A screened interlayer exciton in a magnetic field

For layers 3 apart with screening length r₀ = 1, the attraction is modelled as v = ∫₀^∞ e^(−t) dt/√(r² + 9 + t²). In excitonic units the relative motion in the continuum plane has H = −½∇² + V, with V = −v + 0.00125r² for equal masses and zero pseudomomentum in a field B = 0.1. Enclose E, the lowest level with angular momentum m = 0.

Bounds are rounded outwards (lower ones down, upper ones up), and coefficients so as to lower each tangent and raise the parabola. Gaps and percentages come from the printed numbers.

Near 0, v ≈ 0.3102, and far out v ≈ 1/r − 5.5/r³. Since V ≥ −1/r, the Coulomb level with no nodes, n = 1/2, gives E ≥ −1²/(2·0.5²) = −2. V is convex in 1/r, so it lies above its tangent at r = 1.8, −0.1927 − 0.1319/r. Hence E ≥ −0.1927 − 0.1319²/(2·0.5²) ≥ −0.2275. V is concave in r², so it lies below the parabola −0.281 + 0.007382r² that touches at r = 2.9. Its frequency is ω = √0.014764, so E ≤ −0.281 + ω ≤ −0.1594.

The positive function ψ = (r + 7.5)^(9) exp(−1.2r) has
  Hψ/ψ = V − 0.72 + 11.4/(r + 7.5) − 36/(r + 7.5)².
Interval arithmetic shows that this exceeds −0.178 everywhere, so by Barta's theorem E does too.
Some values, each from the unrounded v:
r | r·v | V | tangent | parabola | Hψ/ψ
0.08 | 0.0248 | −0.310 | −1.84 | −0.281 | −0.153
0.3 | 0.0926 | −0.309 | −0.632 | −0.280 | −0.159
0.7 | 0.212 | −0.302 | −0.381 | −0.277 | −0.167
1 | 0.296 | −0.295 | −0.325 | −0.274 | −0.172
2 | 0.525 | −0.258 | −0.259 | −0.251 | −0.177
3 | 0.678 | −0.215 | −0.237 | −0.215 | −0.176
4 | 0.775 | −0.174 | −0.226 | −0.163 | −0.175
7 | 0.905 | −0.0681 | −0.212 | 0.0807 | −0.173
10 | 0.950 | 0.0300 | −0.206 | 0.457 | −0.156

Temple's E ≥ ⟨H⟩ − variance/(ρ − ⟨H⟩) needs a floor ρ under all but one level of m = 0. The tangent at r = 3.9, with n = 3/2, gives −0.0229 − 0.6035²/(2·1.5²) ≥ −0.1039. Counting nodes in a staircase below V gives ρ = −0.008. The trial φ = (1 + 0.53r)exp(−0.53r) has Hφ = (0.2809 − 0.0744385r)exp(−0.53r) + Vφ, so ⟨H⟩ ≈ 0.0468 − 0.2335 + 0.0148 = −0.1719, the first term being kinetic, with variance 8.68e-4. Subtracting 8.68e-4/0.164 gives E ≥ −0.1772.

Lehmann's and Ritz's bounds from (1 + αr)exp(−αr), with a geometric sequence of α chosen afresh in each row. The moments (uncertified) are Ritz's, and the variance is that of the mixture with the highest Temple bound. Gaps are relative to the last ⟨v⟩.
functions | first α | ratio | ⟨r⟩ | ⟨v⟩ | variance | lower | upper | gap/⟨v⟩ | seconds, given the α
1 | 0.53 | – | 2.94 | 0.234 | 8.7e-4 | −0.1772 | −0.1718 | 0.023 | 0.1
2 | 0.63 | 1.5 | 2.79 | 0.237 | 1.0e-4 | −0.17446 | −0.17384 | 0.0026 | 0.03
3 | 0.75 | 1.2 | 2.73 | 0.239 | 1.6e-5 | −0.174222 | −0.174160 | 2.6e-4 | 0.04
5 | 0.6 | 1.2 | 2.72 | 0.239 | 2.1e-6 | −0.1742085 | −0.1742067 | 7.5e-6 | 0.05
8 | 0.4 | 1.2 | 2.72 | 0.239 | 1.2e-8 | −0.174207548 | −0.174207485 | 2.6e-7 | 0.07

So −0.174207548 ≤ E ≤ −0.174207485. Half of the variance comes from r < 2.6 with one function, and from r < 7.8 with 8. Relative to ⟨v⟩, the earlier lower bounds fall short of the best upper one by 764% (Coulomb), 22% (tangent) and 1.6% (Barta).

Some low levels:
m, level | tangent | parabola | lower | upper
0, 1 | −0.2275 | −0.1594 | −0.17421 | −0.17420
1, 1 | −0.1039 | −0.0564 | −0.07167 | −0.07166
0, 2 | −0.1039 | 0.0221 | −0.00483 | −0.00481
2, 1 | −0.0156 | 0.0221 | 0.01024 | 0.01026
1, 2 | −0.0156 | 0.0895 | 0.06333 | 0.06335
0, 3 | −0.0156 | 0.1513 | 0.12050 | 0.12061
So 2p lies at least 0.0668 below 2s.